Bounds on the spread of a π₁ hole in 2-chloroaniline

2-Chloroaniline, C₆H₆ClN, is the planar ring C(NH₂)–C(Cl)–CH–CH–CH–CH, numbered 1 to 6 in that order, with N7 on C1 and Cl8 on C2. The ring atoms lie on a circle in the yz plane, with z pointing from its centre to C1 and numbers increasing from +z towards +y, and outside bonds are radial (120° angles within substituents). It has C1–C2 = 1.41, C2–C3 = 1.39, C3–C4 = 1.40, C4–C5 = 1.40, C5–C6 = 1.39, C6–C1 = 1.41, C1–N7 = 1.37, C2–Cl8 = 1.75, N–H = 1.01 and C–H = 1.09 Å. Ĥ is the Coulomb Hamiltonian of 10 π electrons (56 more are frozen) in 8 orbitals: π₁² π₂² π₃² π₄² π₅² of Hartree–Fock (RHF) in cc-pVDZ, and the 3 virtual π combinations closest to the STO-3G space. Its rounded integrals define a finite-basis problem, not the continuum one. Energies are in eV, with totals counted from E(RHF) = −744.674 Eh. The Fock levels are π₁ −15.23 (23% on C1), π₂ −12.99 (61% on Cl8), π₃ −12.17 (29% on N7), π₄ −9.18 (26% on C6), π₅ −7.84 (27% on C4), π₆ 6.24 (28% on C5), π₇ 6.78 (36% on C1) and π₈ 12.52. Percentages are uncertified weights of orbitals on atoms and, below, of vectors in excitations i → a of the RHF determinant (only the largest are listed).

ψ is the lowest of 1176 ¹A′ states (in Cs). An electron is suddenly removed from π₁. Bound the probability F(t) that the ion is left less than t above ψ, from k Lanczos steps on the normalized hole state. Their diagonal and off-diagonal elements a_k and b_k are fixed by its first 2k energy moments (ψ comes from an untimed, verified diagonalization). Bounds are rounded outwards. Widths are taken from the printed bounds; other table entries, intermediate steps and diagnostics use unrounded values.

The π₁ spin orbital has occupation 0.9910, and its hole spreads over 2352 ²A″ states with mean a₁ = 15.384, against Koopmans' 15.23. The variance, b₁² = 3.219², is 16% π₃ π₅ → π₇, 12% π₄ π₅ → π₆ and 9.1% π₁ π₅ → π₇. By Cantelli, F(11) ≤ 3.219²/(3.219² + 4.384²) ≈ 0.351 and F(23) ≥ 7.616²/(3.219² + 7.616²) ≈ 0.848.

With a₂ = 23.173 and b₂ = 6.232, the orthonormal polynomials at t = 17 are p₁ = 1.616/3.219 = 0.5020 and p₂ = (−6.173×0.5020 − 3.219)/6.232 = −1.0138. So a line at 17 can hold at most 1/(1 + 0.5020² + 1.0138²) ≈ 0.439. It does so when the Lanczos matrix is extended to 3×3 with the diagonal element 17 − 6.232×0.5020/(−1.0138) ≈ 20.1, which gives the rounded weights 0.5241 at 13.1, 0.4386 at 17 and 0.0373 at 28.5. By the Chebyshev–Markov–Stieltjes inequalities, its weight below t, without and with that line, encloses the true one: F(17) is in [0.523, 0.963]. No gap is needed.

The chain goes on with (a, b) = (29.1, 9.6), (34.2, 14.7), …, and 32 steps take 150 ms. The table bounds F(t), and its last row the most that any cell of a fine partition of the energy axis can hold:
t | k = 1 | k = 2 | k = 4 | k = 8 | k = 16 | k = 32
11 | [0, 0.351] | [0, 0.135] | [0, 0.033] | [0, 0.018] | [0, 0.004] | [0, 0.002]
13 | [0, 0.646] | [0, 0.494] | [0, 0.359] | [0, 0.324] | [0, 0.253] | [0.009, 0.160]
14 | [0, 0.845] | [0, 0.835] | [0.008, 0.809] | [0.040, 0.776] | [0.126, 0.723] | [0.222, 0.684]
15 | [0, 0.987] | [0.064, 0.939] | [0.318, 0.865] | [0.385, 0.840] | [0.497, 0.793] | [0.591, 0.743]
16 | [0.035, 1] | [0.320, 0.954] | [0.531, 0.896] | [0.577, 0.874] | [0.641, 0.838] | [0.670, 0.813]
17 | [0.201, 1] | [0.523, 0.963] | [0.631, 0.925] | [0.669, 0.905] | [0.707, 0.883] | [0.745, 0.859]
19 | [0.557, 1] | [0.720, 0.979] | [0.737, 0.971] | [0.772, 0.953] | [0.818, 0.928] | [0.841, 0.913]
23 | [0.848, 1] | [0.855, 1] | [0.892, 0.994] | [0.906, 0.991] | [0.920, 0.985] | [0.931, 0.979]
any one line | ≤ 1 | ≤ 0.92 | ≤ 0.81 | ≤ 0.75 | ≤ 0.63 | ≤ 0.56

Diagonalization (uncertified) finds the main lines 0.40 at 13.52 (37% π₁ hole), 0.21 at 14.17 (47% π₅² → π₇), 0.038 at 14.51 (43% π₅² → π₆) and 0.088 at 15.79 (40% π₄ π₅ → π₆). The widest interval left, at t = 14, is 0.17 eV from the line at 14.17. No line has half the weight, but 32 steps do not prove it.

For each hole, the same bounds on F at a window's two ends bound the weight in it:
hole | occupation | a₁ | b₁ | k | heaviest Ritz line | window | weight in it
π₁ | 0.991 | 15.38 | 3.22 | 32 | 0.537 at 13.85 | 12 to 16 | [0.650, 0.812]
π₂ | 0.997 | 13.03 | 2.78 | 32 | 0.852 at 12.32 | 10 to 14 | [0.902, 0.944]
π₃ | 0.987 | 12.40 | 3.19 | 32 | 0.787 at 11.11 | 9 to 13 | [0.787, 0.804]
π₄ | 0.966 | 9.82 | 3.02 | 32 | 0.922 at 9.02 | 7 to 11 | [0.921, 0.922]
π₅ | 0.969 | 8.37 | 3.29 | 32 | 0.941 at 7.63 | 6 to 10 | [0.941, 0.942]